Pairing of 46 active spin-½ atoms in shells of a circular trap: quasi-spin bounds

Above three frozen levels, the model keeps six levels at ε = 0, 1, 2, 3, 4, 5 (in model units), with room for Ω = 4, 5, 6, 7, 8, 9 time-reversed pairs. All 46 spin-½ atoms are paired (seniority 0). With p_j pairs in level j, and S₊ = Σ S_j₊ creating a pair in any state,
H = 2 p₂ + 4 p₃ + 6 p₄ + 8 p₅ + 10 p₆ − G S₊S₋, G = 0.6.
Bound the lowest energy E in this sector.

Bounds are rounded outwards (lower ones down, upper ones up), and the terms that go into them to the safe side. Gaps come from the printed numbers, unless stated otherwise.

The levels are quasi-spins 2, 5/2, 3, 7/2, 4, 9/2, with S_j₊S_j₋ = p_j(Ω_j − p_j + 1). The Fermi sea p = (4, 5, 6, 7, 1, 0) gives E ≤ 84 − 0.6·(4·1 + 5·1 + 6·1 + 7·1 + 1·8) = 66. The total quasi-spin is ≤ 39/2, so its Casimir gives S₊S₋ ≤ 23·17 = 391 and E ≥ 84 − 0.6·391 = −150.6. The state φ that attains 391 fills each level to 23/39, and has energy (23/39)·230 − 234.6 ≤ −98.9.

Cauchy–Schwarz. Here the hole ordering S₊S₋ = S₋S₊ + 7 does better. With weights w = 0.09, 0.13, 0.15, 0.18, 0.21, 0.24 of sum 1, S₋S₊ ≤ Σ S_j₋S_j₊/w_j, so H ≥ Σ f_j(p_j) − 4.2 with convex f_j:
f₁ = −(0.6/0.09)(p + 1)(4 − p), increments −13.3, 0, 13.3, 26.7
f₂ = 2 p − (0.6/0.13)(p + 1)(5 − p), increments −11.8, −2.6, 6.6, 15.8, 25.1
f₃ = 4 p − (0.6/0.15)(p + 1)(6 − p), increments −12.0, −4.0, 4.0, 12.0, 20.0, 28.0
f₄ = 6 p − (0.6/0.18)(p + 1)(7 − p), increments −10.7, −4.0, 2.7, 9.3, 16.0, 22.7, 29.3
f₅ = 8 p − (0.6/0.21)(p + 1)(8 − p), increments −9.1, −3.4, 2.3, 8.0, 13.7, 19.4, 25.1, 30.9
f₆ = 10 p − (0.6/0.24)(p + 1)(9 − p), increments −7.5, −2.5, 2.5, 7.5, …, 32.5
The 23 smallest increments end at 13.3 (next: 13.7) and give p = (3, 3, 4, 4, 4, 5), so E ≥ −26.67 − 30.93 − 24 − 26 − 25.15 − 10 − 4.2 ≥ −147.0.

Schur complement. The state φ draws 23 of 39 places without replacement, so its energy variance is (23·16/38)·[1780/39 − (230/39)²] ≤ 105.19. Orthogonal to φ the quasi-spin is ≤ 37/2, so S₊S₋ ≤ 22·16 and H ≥ 84 − 0.6·352 = −127.2. With φ's energy rounded down, the lower root of (−98.96 − E)(−127.2 − E) = 105.19 gives E ≥ −130.6.

Two-level pieces. Write H as a sum of five pieces, each with one step of the spectrum and a share of G, so that E is at least the sum of their minima. With q pairs above level k, a piece is tridiagonal in q, for two quasi-spins that Perron–Frobenius makes maximal.
k | piece | quasi-spins | q | lowest ≥
1 | 2 q − 0.072 S₊S₋ | 2, 35/2 | 19 to 23 | 12.05
2 | 2 q − 0.114 S₊S₋ | 9/2, 15 | 14 to 23 | −10.65
3 | 2 q − 0.138 S₊S₋ | 15/2, 12 | 8 to 23 | −27.33
4 | 2 q − 0.15 S₊S₋ | 11, 17/2 | 1 to 17 | −40.24
5 | 2 q − 0.126 S₊S₋ | 15, 9/2 | 0 to 9 | −40.10
Piece 1 has diagonal (14.456, 16.528, 18.888, 21.536, 24.472) and off-diagonal −0.072·(√1280, √1890, √1848, √1196). Shifted by −12.05, its pivots are 2.41, 1.72, 1.14, 1.10, 6.8 > 0.
Summing all five, E ≥ −106.27.

Barta. No off-diagonal element of H is positive, so E is at least the least local energy Hψ/ψ of any ψ > 0. With the amplitude Π x_j^p_j on each placement of the 23 pairs, Hψ/ψ = Σ 2ε_j p_j − G[23 + (Σ p_j/x_j)(Σ (Ω_j − p_j) x_j)]. For x = 1, 0.927, 0.859, 0.796, 0.725, 0.661, the five lowest of the 8,987 fillings p and the highest are
(0, 0, 0, 6, 8, 9): 190 − 0.6·(23 + 32.188·14.585) ≥ −105.48
(4, 2, 0, 0, 8, 9): 158 − 0.6·(23 + 30.808·13.507) ≥ −105.48
(1, 5, 0, 0, 8, 9): 164 − 0.6·(23 + 31.044·13.726) ≥ −105.47
(0, 0, 6, 0, 8, 9): 178 − 0.6·(23 + 31.6351·14.207) ≥ −105.47
(3, 3, 0, 0, 8, 9): 160 − 0.6·(23 + 30.887·13.58) ≥ −105.47
(0, 2, 6, 7, 8, 0): 134 − 0.6·(23 + 28.9709·12.73) ≥ −101.08
So E ≥ −105.48.

The projected BCS state (S₁₊ + 0.92 S₂₊ + 0.85 S₃₊ + 0.78 S₄₊ + 0.71 S₅₊ + 0.65 S₆₊)²³|0⟩/23! has a squared norm of about 566302, the t²³ coefficient of (1 + t)⁴ (1 + 0.8464 t)⁵ (1 + 0.7225 t)⁶ (1 + 0.6084 t)⁷ (1 + 0.5041 t)⁸ (1 + 0.4225 t)⁹. It has ⟨p⟩ ≈ 2.83, 3.36, 3.81, 4.15, 4.36, 4.50 and, from unrounded values, Σ 2ε_j⟨p_j⟩ ≤ 126.7049 and ⟨S₊S₋⟩ ≥ 383.4928, so E ≤ 126.7049 − 0.6·383.4928 ≤ −103.390. Barta's least and greatest local energies Hψ/ψ for a converged ψ > 0 (8,987 components, 0.3 s) give −103.394 ≤ E ≤ −103.393, with ⟨p⟩ ≈ 2.83, 3.36, 3.79, 4.13, 4.37, 4.52. That upper bound is a gain of 169.393 on the sea, of which this projected state misses 0.0018%.

The column G = 0.6 gives the gap from each lower bound above to −103.393, as a share of that gain. The other two use their own gains, and retuned, unrounded bounds.
method | G = 0.15 | G = 0.6 | G = 2.4 | time
Casimir | 188% | 28% | 6.2% | <1 ms
Cauchy–Schwarz | 43% | 26% | 22% | 80 ms
Schur | 169% | 16% | 0.15% | <1 ms
two-level pieces | 35% | 1.7% | 0.091% | 0.1 s
Barta | 27% | 1.2% | 0.067% | 90 ms